Is Seidl's plan optimal for five electrons with a softened Coulomb repulsion?

On a continuous line, the unit cells from x = 0 to 8 have constant densities ρ = A 0.35, B 0.35, C 0.85, D 0.95, E 0.8, F 0.3, G 0.45, H 0.95. Pairs at distance d repel with w = 1/√(d² + 9). V is the least mean repulsion of any plan, a joint distribution of the 5 positions with density ρ.

Bounds on V are rounded outwards (lower ones down, upper ones up), and percentages come from the printed numbers. Numbers after “at least” are rounded down, and those after “within” up, as is the constant κ.

With ∫xρ = 21.45 and ∫x²ρ ≈ 115.967, the mean d² of a pair is at most (1/2)(115.967 − 460.103/5) ≈ 11.97, which would need a fixed centre of mass. As w is falling and convex in d², V ≥ 2.183.

The running totals of ρ are 0.35, 0.7, 1.55, 2.5, 3.3, 3.6, 4.05, 5. Seidl's plan puts particles where they reach t, t + 1, t + 2, t + 3 and t + 4, for t uniform in (0, 1), moving linearly through
t | positions | repulsion, at the unrounded positions
0 | 0, 2.35, 3.47, 4.63, 6.89 | 2.354
0.05 | 0.14, 2.41, 3.53, 4.69, 7 | 2.357
0.3 | 0.86, 2.71, 3.79, 5, 7.26 | 2.414
0.35 | 1, 2.76, 3.84, 5.17, 7.32 | 2.418
0.5 | 1.43, 2.94, 4, 5.67, 7.47 | 2.431
0.55 | 1.57, 3, 4.06, 5.83, 7.53 | 2.436
0.6 | 1.71, 3.05, 4.13, 6, 7.58 | 2.439
0.7 | 2, 3.16, 4.25, 6.22, 7.68 | 2.454
1 | 2.35, 3.47, 4.63, 6.89, 8 | 2.434
Integrating over t gives V ≤ 2.420073. The plan would be optimal if w were convex in d, but w is concave below d ≈ 2.12. The tangent at d = 3.82 stays under w down to 0, and using it on that stretch makes w convex and gives V ≥ 2.354158. The two differ because neighbours come within 1.06.

A plan on cell centres becomes a continuous one, with the same distances, when all particles slide together across their cells. This one gives V ≤ 2.422:
probability | cells | d | repulsion, rounded
0.05 | ACEEH | 2, 4, 4, 7, 2, 2, 5, 0, 3, 3 | 2.3396
0.3 | ADDFH | 3, 3, 5, 7, 0, 2, 4, 2, 4, 2 | 2.3396
0.2 | BCEEH | 1, 3, 3, 6, 2, 2, 5, 0, 3, 3 | 2.4676
0.15 | BDDGH | 2, 2, 5, 6, 0, 3, 4, 3, 4, 1 | 2.3962
0.05 | CCDGG | 0, 1, 4, 4, 1, 4, 4, 3, 3, 0 | 2.5705
0.05 | CCEEH | 0, 2, 2, 5, 2, 2, 5, 0, 3, 3 | 2.5905
0.2 | CCEGH | 0, 2, 4, 5, 2, 4, 5, 2, 3, 1 | 2.4603

For a lower bound, take any plan and round each coordinate up or down at random, independently and without bias, to a mesh of spacing h. That adds a variance of h²/6 on average, so if w″ ≤ κ the repulsion rises by at most κh²/6 for each pair, or 5κh²/3 in all. Here w″ peaks at d² = 13.5, and κ = 0.0075 suffices. Whatever the plan, each cell's weight goes equally to its ends, giving node occupations m. So for any potential u on the nodes, the rounded plan costs at least the mesh bound, Σmu + min(repulsion − Σu), minimized over all their configurations. For h = 1, with an optimal u rounded:
x = 0, 1, 2, 3, 4, 5, 6, 7, 8: m = 0.175, 0.35, 0.6, 0.9, 0.875, 0.55, 0.375, 0.7, 0.475; u = 0, 0.121, 0.248, 0.329, 0.351, 0.323, 0.256, 0.171, 0.051
Rounded down, Σmu is 1.2119 and the minimum is 1.1857, with particles at 2, 3, 4, 6 and 8.

Finer meshes, with upper bounds from sliding plans across cells of side h (the best of which stands for V in gap/V), give
h | nodes | mesh bound | 5κh²/3, rounded up | V ≥ | V ≤ | gap/V | time
1 | 9 | 2.397 | 0.013 | 2.384 | 2.422 | 1.6% | 0.02 s
1/2 | 17 | 2.4068 | 0.0032 | 2.4036 | 2.4131 | 0.39% | 0.07 s
1/4 | 33 | 2.40923 | 0.00079 | 2.40844 | 2.41067 | 0.093% | 0.9 s
1/8 | 65 | 2.40981 | 0.00020 | 2.40961 | 2.41019 | 0.024% | 15 s

In the finest mesh plan, particles can coincide, and the centre of mass has variance 0.051, against 0.23 in Seidl's. A particle's mean distance to its nearest neighbour, by its cell, is (uncertified)
cell | A | B | C | D | E | F | G | H
Seidl's plan | 2.06 | 1.47 | 1.11 | 1.10 | 1.13 | 1.52 | 1.45 | 1.78
mesh plan | 2.48 | 1.71 | 0.64 | 0.51 | 0.67 | 1.51 | 0.69 | 1.89

The best of these bounds are 2.40961 ≤ V ≤ 2.41019, so Seidl's plan is too high by at least 0.41%. Changing the range in w = 1/√(d² + s), and taking the better of the mesh h = 1/8 and the bounds from Seidl's plan:
s | V ≥ | V ≤ | Seidl's plan | which is
1 | 3.8351 | 3.8396 | 3.8396 | within 0.12%, but not proved optimal
4 | 3.00487 | 3.00616 | 3.00841 | too high by at least 0.074%
25 | 1.69764 | 1.69785 | 1.70528 | too high by at least 0.43%
81 | 1.0427 | 1.0429 | 1.0454 | too high by at least 0.23%